Replacing the long-range repulsion in a C₁₂H₁₂ hydrocarbon with one square by a short-range lower bound

The molecule is C₁₂H₁₂, with the SMILES C=CC=CC1=C(C=CC=C)C=C1. Its 12 carbons, numbered in that order, have one π orbital each, and the 12 bonds are 1–2–…–10, 11–12, 5–12 and 6–11. The Hamiltonian is H = −t Σ hᵢⱼ + U Σ nᵢ↑nᵢ↓ + Σ Vᵢⱼ(nᵢ − 1)(nⱼ − 1), where hᵢⱼ = Σσ (c†ᵢσ cⱼσ + h.c.) hops along a bond. Here t = 2.4 eV and U = 11.26 eV. The geometry is idealized as flat, with bonds of 1.4 Å, regular rings, radial bonds from the rings and 120° angles in the chains; 1–2–3–4, 2–3–4–5, 3–4–5–6, 5–6–7–8, 6–7–8–9 and 7–8–9–10 are trans. The last sum has each pair of atoms once. At r Å apart, Vᵢⱼ is Ohno's form U/√(1 + (Ur/14.4)²) rounded to 0.01 eV, which at the shortest distances gives 7.59 eV at 1.40 Å, 6.11 eV at 1.98 Å and 5.25 eV at 2.425 Å.

E₀ is the lowest energy of this finite Pariser–Parr–Pople model with 12 π electrons. How much of the repulsion can a short-range model keep, while staying below it as an operator?

Bounds are rounded outwards (lower ones down, upper ones up), and the uniform repulsion W is rounded down. Errors come from the printed numbers.

Up to one-body terms the repulsion is ½Σᵢⱼ Vᵢⱼnᵢnⱼ, with Vᵢᵢ = U. Its rows for inequivalent atoms are:
atom 1: 11.26, 7.59, 5.25, 3.67, 2.87, 2.27, 2.00, 1.68, 1.51, 1.33, 2.13, 2.60
atom 2: 7.59, 11.26, 7.59, 5.25, 3.67, 2.79, 2.44, 1.98, 1.76, 1.51, 2.50, 3.08
atom 3: 5.25, 7.59, 11.26, 7.59, 5.25, 3.60, 2.93, 2.32, 1.98, 1.68, 3.24, 4.30
atom 4: 3.67, 5.25, 7.59, 11.26, 7.59, 4.99, 3.98, 2.93, 2.44, 2.00, 3.98, 4.99
atom 5: 2.87, 3.67, 5.25, 7.59, 11.26, 7.59, 4.99, 3.60, 2.79, 2.27, 6.11, 7.59
atom 11: 2.13, 2.50, 3.24, 3.98, 6.11, 7.59, 4.99, 4.30, 3.08, 2.60, 11.26, 7.59

Put xᵢ = nᵢ − 1, so that Σxᵢ = 0; all eigenvalues below are on such neutral vectors. If V − W is positive semidefinite on them, dropping ½x·(V − W)x can only lower the energy. This is Onsager's argument, and it leaves the repulsion W and a one-body potential. The simpler model's ground state, tried in the full H, also gives an upper bound. A uniform on-site W can be as large as V's least eigenvalue, 1.732 eV, whose charge pattern is (−0.003, 0.03, −0.14, 0.29, −0.54, 0.54, −0.29, 0.14, −0.03, 0.003, −0.32, 0.32). With W = 1.73 eV, the dropped term's mean in H's numerical ground state is spread over V's eigenvectors as follows.

eigenvalue v | ⟨x²⟩ along it | ½(v − 1.73)⟨x²⟩
1.732 | 0.5896 | 0.001
2.423 | 0.6123 | 0.212
2.595 | 0.5841 | 0.253
3.083 | 0.5185 | 0.351
3.384 | 0.4608 | 0.381
4.466 | 0.3865 | 0.529
4.913 | 0.3502 | 0.557
8.347 | 0.1904 | 0.630
8.659 | 0.1623 | 0.562
16.998 | 0.0756 | 0.577
22.154 | 0.0338 | 0.345

A small semidefinite program then chooses, for each of three ranges, a W that is positive semidefinite on neutral vectors and makes that mean nearly least, and V − W ⪰ 0 is checked exactly after rounding. The table has one entry of each symmetry class where some W isn't 0.

atom or pair | V | W on-site | W up to one bond | W up to two bonds
1 | 11.26 | 5.20 | 6.42 | 8.70
2 | 11.26 | 1.24 | 4.53 | 7.80
3 | 11.26 | 2.16 | 3.68 | 5.58
4 | 11.26 | 2.57 | 3.87 | 4.53
5 | 11.26 | 0.86 | 3.14 | 6.00
11 | 11.26 | 2.26 | 4.99 | 7.17
1–2 | 7.59 | 0 | 2.19 | 4.73
2–3 | 7.59 | 0 | 0.87 | 3.36
3–4 | 7.59 | 0 | 0.92 | 1.64
4–5 | 7.59 | 0 | 0.96 | 1.86
5–6 | 7.59 | 0 | 0.57 | 2.96
5–12 | 7.59 | 0 | 0.77 | 3.14
11–12 | 7.59 | 0 | 1.82 | 3.95
1–3 | 5.25 | 0 | 0 | 1.74
2–4 | 5.25 | 0 | 0 | 0.75
3–5 | 5.25 | 0 | 0 | 0.34
4–6 | 4.99 | 0 | 0 | 0.45
4–12 | 4.99 | 0 | 0 | 0.07
5–11 | 6.11 | 0 | 0 | 2.10

Each interacting model's energy is certified by Barta's inequality in Lieb's cone of spin-reflection-positive states, in about 8.8 s. The best determinant found, which breaks spin symmetry with |n↑ − n↓| up to 0.55, gives −23.032 eV, which is 1.473 eV above the last row's upper bound. Errors are measured from that bound, as shares of this correlation energy.

W | largest eigenvalue of V − W | dropped term's mean in H's state | Σ⟨nᵢ↑nᵢ↓⟩ in the simpler model | E₀ ≥ | E₀ ≤ | lower bound's error
none (Hartree) | 22.15 | 7.827 | degenerate | −34.530 | – | 681%
uniform on-site | 20.42 | 4.398 | 2.52 | −29.861 | −23.169 | 364%
on-site | 19.64 | 3.263 | 2.37 | −28.528 | −23.429 | 273%
up to one bond | 15.48 | 1.563 | 2.18 | −26.284 | −24.221 | 121%
up to two bonds | 9.51 | 0.649 | 2.07 | −25.203 | −24.448 | 47%
all of V | 0.00 | 0.000 | 1.98 | −24.506 | −24.505 | –

Cutting V off in the fluctuations x, while keeping the one-body potential, isn't safe. Taking U alone or U and the bonds' Vᵢⱼ as W leaves least eigenvalues of −9.53 and −10.10 eV in V − W, and gives energies of about −14.395 and −35.602 eV, the first of which is above E₀.